The magnetization curve of the spin-½ Heisenberg period-three chain

Each cell n ∈ ℤ has spins aₙ, bₙ and cₙ of length ½ (ħ = 1), and

H = H₀ − h Sᶻ_total, with H₀ = Σₙ [aₙ·bₙ + 0.5 bₙ·cₙ + 0.75 cₙ·aₙ₊₁].

Bound M, the ground state's Sᶻ per cell, for h ≥ 0.

Bounds on energies, M and h are rounded outwards (lower ones down, upper ones up). Widths come from the printed bounds.

Let e(h) be the ground-state energy per cell. At h = 1.2, the translates of

K = 0.4 a₁·b₁ + 0.6 a₂·b₂ + 0.3 b₁·c₁ + 0.2 b₂·c₂ + 0.6 c₁·a₂ + 0.15 c₂·a₃ − 0.3 aᶻ₁ − 0.8 aᶻ₂ − 0.1 aᶻ₃ − 0.6 bᶻ₁ − 0.6 bᶻ₂ − 0.9 cᶻ₁ − 0.3 cᶻ₂

add up to H. The lowest sectors of K begin at −1.470 for total Sᶻ = ½ (35 states), −1.4725 for 3/2 (21), −1.438 for 5/2 (7) and −1.2375 for 7/2 (1). So e(1.2) ≥ −1.4725.

Below, L ≤ e comes in the same way from clusters of up to ten spins, with the best added operator that cancels between translates. These are separate certificates, which are not printed, and L(1.2) = −1.4637 improves on the bound from K. A matrix-product state with ⟨H₀⟩ ≤ ε and magnetization m (both rounded safely) gives e ≤ U = ε − hm, rounded up. Reversing all spins shows that M ≥ 0 for h > 0. A ground state at h is a trial state at h′, so (h′ − h)M ≤ U(h) − L(h′), and the best h′ on each side gives the last column. A cluster certificate proves M = 1.5 for h > 1.537.

h | ε | m | U | L | proved M
0 | −1.0213 | 0 | −1.0213 | −1.035 | within ±0.11
0.2 | −1.0087 | 0.1223 | −1.0331 | −1.0425 | 0 to 0.24
0.4 | −0.9547 | 0.2964 | −1.0732 | −1.0811 | 0.15 to 0.46
0.6 | −0.86344 | 0.5 | −1.16344 | −1.16368 | 0.411 to 0.501
0.8 | −0.86344 | 0.5 | −1.26344 | −1.26368 | 0.4988 to 0.5007
1 | −0.86344 | 0.5 | −1.36344 | −1.36369 | 0.4994 to 0.5013
1.2 | −0.86344 | 0.5 | −1.46344 | −1.4637 | 0.49 to 0.67
1.4 | −0.332 | 0.8999 | −1.5918 | −1.5964 | 0.64 to 1.23
1.6 | 0.5625 | 1.5 | −1.8375 | −1.8375 | 1.5

The trial energy −0.86344 − 0.5h exceeds L(0.6) by at most 0.00024 and L(1.2) by at most 0.00026, so 0.5 − 0.00024/(h − 0.6) ≤ M ≤ 0.5 + 0.00026/(1.2 − h) in between. For 0.75 ≤ h ≤ 1.05, this keeps M within 0.4984 to 0.5018, where 1/2 is 1/3 of saturation. The trial state at h = 0.6 has, averaged over n, ⟨aᶻₙ⟩ = −0.057, ⟨bᶻₙ⟩ = 0.167, ⟨cᶻₙ⟩ = 0.390, ⟨aₙ·bₙ⟩ = −0.621, ⟨bₙ·cₙ⟩ = −0.025 and ⟨cₙ·aₙ₊₁⟩ = −0.307.

At h = 1, the rows 0.6 and 1.2 give (−1.16368 + 1.36344)/0.4 ≤ M ≤ (−1.36344 + 1.4637)/0.2. That interval depends on the cluster (a run of sites in the order a₁, b₁, c₁, a₂, …) as follows.

best of up to three clusters of each length, by the sum of both L | L(0.6) | L(1.2) | M(1) | width, as a part of saturation | time
c₁…c₂ | −1.182 | −1.528 | 0.45 to 0.83 | 25% | 0.07 s
c₁…a₃ | −1.18 | −1.474 | 0.458 to 0.553 | 6.3% | 0.1 s
a₁…c₂ | −1.1715 | −1.4715 | 0.479 to 0.541 | 4.1% | 0.1 s
b₁…b₃ | −1.1658 | −1.4655 | 0.494 to 0.511 | 1.1% | 0.2 s
c₁…a₄ | −1.1646 | −1.46443 | 0.4971 to 0.5050 | 0.53% | 0.4 s
a₁…c₃ | −1.16443 | −1.46443 | 0.4975 to 0.5050 | 0.50% | 1 s
first table (up to 10 spins) | −1.16368 | −1.4637 | 0.4994 to 0.5013 | 0.13% | 11 s

The rounded table can't prove an exactly flat plateau, but it limits how wide one can be. A state of magnetization M has ⟨H₀⟩ ≥ L + hM for every row of the first table. To be a ground state it must lie at or below every trial energy, which is possible only between the fields listed here for chosen values of M.

M | ⟨H₀⟩ ≥ | lowest h | highest h
0 | −1.035 | 0 | (−1.0087 + 1.035)/0.1223 ≤ 0.22
1/2 | −0.86368 | (−0.86368 + 0.9547)/(0.5 − 0.2964) ≥ 0.44 | (−0.332 + 0.86368)/(0.8999 − 0.5) ≤ 1.33
1 | −0.1964 | (−0.1964 + 0.332)/(1 − 0.8999) ≥ 1.35 | (0.5625 + 0.1964)/(1.5 − 1) ≤ 1.52